Casimir inequalities for a spin-(½, 2) Heisenberg strip with two sites, two triangles and four squares per cell

Each cell n ∈ ℤ has spins aₙ and bₙ of lengths ½ and 2 (ħ = 1), and

H = Σₙ [2 (aₙ·bₙ + aₙ·bₙ₊₁ + bₙ·aₙ₊₂) + aₙ·aₙ₊₁ + bₙ·bₙ₊₁].

Bound the ground-state energy per cell, e, in exact rationals by adding angular momenta.

Bounds and percentage ranges are rounded outwards (lower ends down, upper ends up), but a fraction's decimal after ≈ is rounded to the nearest. The gap and percentages come from the printed bounds.

Averaged over n, let x = ⟨aₙ·bₙ⟩, y = ⟨aₙ·aₙ₊₁⟩, z = ⟨bₙ·bₙ₊₁⟩, u = ⟨aₙ·bₙ₊₁⟩ and v = ⟨bₙ·aₙ₊₂⟩, so that e = 2x + y + z + 2u + 2v. A block here is two groups of spins, with one coupling inside each and one between them. The pairs in a group of total length A add up to [A(A + 1) − Σs(s + 1)]/2, and groups of lengths A ≥ B have a scalar product in [−B(A + 1), AB]. A block's lowest level is a linear inequality on the means, and a linear program combines these.

Single bonds give x ≥ −3/2, y ≥ −3/4, z ≥ −6, u ≥ −3/2 and v ≥ −3/2, so e ≥ −3 − 3/4 − 6 − 3 − 3 = −63/4 = −15.75.

Blocks of three spins:
- (a₁ + b₁ + b₂)² ≥ 3/4 (spin ½ or more) puts its three pairs' sum at or above (3/4 − 3/4 − 2×6)/2, so x + z + u ≥ −6 (the last optimum had −9).
- With b₁ + b₂ of length 0, 1, 2, 3 or 4, 4 a₁·(b₁ + b₂) + b₁·b₂ is at least −6, −9, −9, −8 or −6, so 4x + z + 4u ≥ −9 (was −18).
- a₃·(b₁ + a₂) ≥ −½×(5/2 + 1), so y + v ≥ −7/4 (was −9/4).
Then e = (2/3)(x + z + u) + (1/3)(4x + z + 4u) + (y + v) + v ≥ −4 − 3 − 7/4 − 3/2 = −41/4 = −10.25. An optimal point is x = −1, y = −1/4, z = −5, u = 0, v = −3/2.

Blocks of four spins:
- b₂·(b₁ + b₃ + a₄) ≥ −2×(9/2 + 1), so 2z + v ≥ −11 (was −23/2).
Then e = (1/2)(4x + z + 4u) + (y + v) + (1/4)(2z + v) + (3/4)v ≥ −9/2 − 7/4 − 11/4 − 9/8 = −81/8 = −10.125. An optimal point is x = −1/16, y = −1/4, z = −19/4, u = −1, v = −3/2. Such blocks of five or six gain nothing in x, y, z, u and v alone.

Bring in the uncoupled p = ⟨bₙ·bₙ₊₂⟩ and q = ⟨bₙ·bₙ₊₃⟩, which must cancel in the end:
- With a₁ + a₂ of length 0 or 1, b₂·(a₁ + a₂) + 3 a₁·a₂ is at least 0 − 9/4 = −9/4 or −3 + 3/4 = −9/4, so x + 3y + u ≥ −9/4.
- With b₁ + b₃ + b₄ of length 0, 1, 2, 3, 4, 5 or 6, 8 a₃·(b₁ + b₃ + b₄) + b₁·b₃ + b₁·b₄ + b₃·b₄ is at least −9, −16, −18, −19, −19, −18 or −16, so 8x + z + 8u + 8v + p + q ≥ −19.
- a₃·(b₁ + a₂ + a₄) ≥ −½×(3 + 1), so 2y + v ≥ −2.
- With b₁ + b₂ of length 0, 1, 2, 3 or 4, −b₄·(b₁ + b₂) + b₁·b₂ is at least −6, −7, −7, −6 or −4, so z − p − q ≥ −7.
Then e = (6/19)(x + 3y + u) + (4/19)(8x + z + 8u + 8v + p + q) + (1/38)(2y + v) + (11/38)(2z + v) + (4/19)(z − p − q) ≥ −27/38 − 4 − 1/19 − 121/38 − 28/19 = −179/19 ≈ −9.4211. An optimal point is x = −1, y = −17/38, z = −94/19, u = 7/76, v = −21/19, p = 72/19, q = −33/19.

Bring in the uncoupled r = ⟨bₙ·aₙ₊₁⟩ and t = ⟨aₙ·bₙ₊₂⟩, which must cancel in the end:
- With b₁ + a₂ + b₃ + b₄ of length ½, 3/2, 5/2, 7/2, 9/2, 11/2 or 13/2, 9 a₃·(b₁ + a₂ + b₃ + b₄) + b₁·a₂ + b₁·b₃ + b₁·b₄ + a₂·b₃ + a₂·b₄ + b₃·b₄ is at least −63/4, −75/4, −83/4, −87/4, −87/4, −83/4 or −75/4, so 9x + 9y + z + 10u + 9v + p + q + r + t ≥ −87/4.
- With a₁ + b₁ and a₂ + b₃ of lengths (3/2, 3/2), (3/2, 5/2), (5/2, 3/2) or (5/2, 5/2), −5 (a₁ + b₁)·(a₂ + b₃) + 5 a₁·b₁ + 3 a₂·b₃ is at least −45/4 − 15/2 − 9/2 = −93/4, −75/4 − 15/2 + 3 = −93/4, −75/4 + 5 − 9/2 = −73/4 or −125/4 + 5 + 3 = −93/4, so 5x − 5y + 3u − 5p − 5r − 5t ≥ −93/4.
- With b₁ + a₂ + b₃ of length ½, 3/2, 5/2, 7/2 or 9/2, 9 b₂·(b₁ + a₂ + b₃) + 4 (b₁·a₂ + b₁·b₃ + a₂·b₃) is at least −75/2, −117/2, −71, −75 or −75, so 9x + 18z + 4u + 4p + 4r ≥ −75.
- With b₁ + a₃ of length 3/2 or 5/2, −5 a₂·(b₁ + a₃) + b₁·a₃ is at least −15/4 − 3/2 = −21/4 or −25/4 + 1 = −21/4, so −5y + v − 5r ≥ −21/4.
- With b₁ + b₂ + a₃ of length ½, 3/2, 5/2, 7/2 or 9/2, −3 b₄·(b₁ + b₂ + a₃) + 4 (b₁·b₂ + b₁·a₃ + b₂·a₃) is at least −27, −27, −23, −15 or −3, so 4z − 3u + 4v − 3p − 3q + 4r ≥ −27.
- With a₂ + b₃ + b₄ of length ½, 3/2, 5/2, 7/2 or 9/2, −5 b₁·(a₂ + b₃ + b₄) + 4 (a₂·b₃ + a₂·b₄ + b₃·b₄) is at least −29, −33, −33, −29 or −21, so 4z + 4u − 5p − 5q − 5r + 4t ≥ −33.
- With b₁ + b₃ of length 0, 1, 2, 3 or 4, 2 b₂·(b₁ + b₃) + b₁·b₃ is at least −6, −11, −15, −16 or −16, so 4z + p ≥ −16.
- With b₁ + b₄ of length 0, 1, 2, 3 or 4, −6 a₂·(b₁ + b₄) + b₁·b₄ is at least −6, −8, −9, −9 or −8, so q − 6r − 6t ≥ −9.
Then e = (234131/1861911)(9x + 9y + z + 10u + 9v + p + q + r + t) + (24049/1034395)(5x − 5y + 3u − 5p − 5r − 5t) + (89872/1034395)(8x + z + 8u + 8v + p + q) + (6546/1034395)(9x + 18z + 4u + 4p + 4r) + (3203/1034395)(−5y + v − 5r) + (43989/1034395)(4z − 3u + 4v − 3p − 3q + 4r) + (37225/1861911)(4z + 4u − 5p − 5q − 5r + 4t) + (109486/1034395)(4z + p) + (3085/206879)(q − 6r − 6t) ≥ −6789799/2482548 − 2236557/4137580 − 1707568/1034395 − 98190/206879 − 67263/4137580 − 1187703/1034395 − 409475/620637 − 1751776/1034395 − 27765/206879 = −37457273/4137580 ≈ −9.0529.

All two-group blocks of up to six among seven consecutive spins (ordered a₁, b₁, a₂, …), with 12 unknowns, give e ≥ −8.8796 from 12 inequalities, a separate certificate that is not printed. The uncoupled p, q, r and t were picked with hindsight, by trying subsets of the means in this program's certificate.

From above, take products of blocks in which two groups at full length are coupled to their least total spin. The projection theorem gives the moments, and a bond between blocks has their product. Periods of 1, 2, 3 and 4 cells were searched.
- Single spins, repeated every two cells: point a₁, b₂ up and b₁, a₂ down. Then x = −1, y = −1/4, z = −4, u = 1 and v = −1, so e ≤ −25/4 = −6.25.
- Pairs, repeated every two cells: couple b₁ with a₁ to total spin 3/2, pointing up, so that ⟨a₁·b₁⟩ = −3/2, ⟨bᶻ₁⟩ = 9/5 and ⟨aᶻ₁⟩ = −3/10; likewise b₂ with a₂, pointing down. Then x = −3/2, y = −9/100, z = −81/25, u = 27/50 and v = −27/50, so e ≤ −633/100 = −6.33.
- Up to four spins, repeated every four cells: couple b₁ + b₃ (spin 4) with a₁ + a₃ (spin 1) to total spin 3, pointing up, so that, for example, ⟨a₁·b₁⟩ = −5/4, ⟨bᶻ₁⟩ = 15/8 and ⟨aᶻ₁⟩ = −3/8; likewise b₂ + b₄ with a₂ + a₄, pointing down. Then x = −5/4, y = −9/64, z = −225/64, u = 45/64 and v = (−2×5/4 − 2×45/64)/4 = −125/128, so e ≤ −429/64 ≈ −6.7031.

Numerically, locally translation-invariant density matrices on 7 spins certify e ≥ −8.411 (2 s for the best cluster tried), and a matrix-product state of bond dimension 32 certifies e ≤ −8.109 (2 s). The gap between the rational bounds −8.8796 (from all two-group blocks) and −429/64 is 2.18, about 27% of |e| ≈ 8.109. By the numerical bounds, the rational lower bound's own error is 21 to 36% of that gap.

The matrix-product state has x = −0.788, y = −0.213, z = −4.256, u = 0.267, v = −1.299, p = 2.486, q = −1.348, r = 0.894 and t = −0.005 (uncertified). Its excess over −37457273/4137580, which includes its own error, is the sum of each inequality's slack times its multiplier:

inequality | slack | multiplier | product
9x + 9y + z + 10u + 9v + p + q + r + t ≥ −87/4 | 1.491 | 234131/1861911 | 0.187
5x − 5y + 3u − 5p − 5r − 5t ≥ −93/4 | 4.301 | 24049/1034395 | 0.100
8x + z + 8u + 8v + p + q ≥ −19 | 1.322 | 89872/1034395 | 0.115
9x + 18z + 4u + 4p + 4r ≥ −75 | 5.888 | 6546/1034395 | 0.037
−5y + v − 5r ≥ −21/4 | 0.546 | 3203/1034395 | 0.002
4z − 3u + 4v − 3p − 3q + 4r ≥ −27 | 4.141 | 43989/1034395 | 0.176
4z + 4u − 5p − 5q − 5r + 4t ≥ −33 | 6.864 | 37225/1861911 | 0.137
4z + p ≥ −16 | 1.462 | 109486/1034395 | 0.155
q − 6r − 6t ≥ −9 | 2.318 | 3085/206879 | 0.035

These products, from the rounded means, add up to 0.944.

With coupling J on the x, u and v bonds, e = Jx + y + z + Ju + Jv. Keep to coupled pairs. Other blocks then matter too:
- a₂·(a₁ + a₃) ≥ −½×(1 + 1), so y ≥ −1/2.
- b₂·(b₁ + b₃) ≥ −2×(4 + 1), so z ≥ −5.

J | optimal x, y, z, u, v | e ≥
0 to 1/3 | −1, −1/2, −5, 1/4, −1 | −11/2 − (7/4)J
1/3 to 13/27 | −8/9, −5/12, −5, −1/9, −1 | −65/12 − 2J
13/27 to 8/9 | −1, −9/22, −54/11, −1/44, −13/11 | −117/22 − (97/44)J
8/9 to 4 | −1, −1/4, −19/4, −1/16, −3/2 | −5 − (41/16)J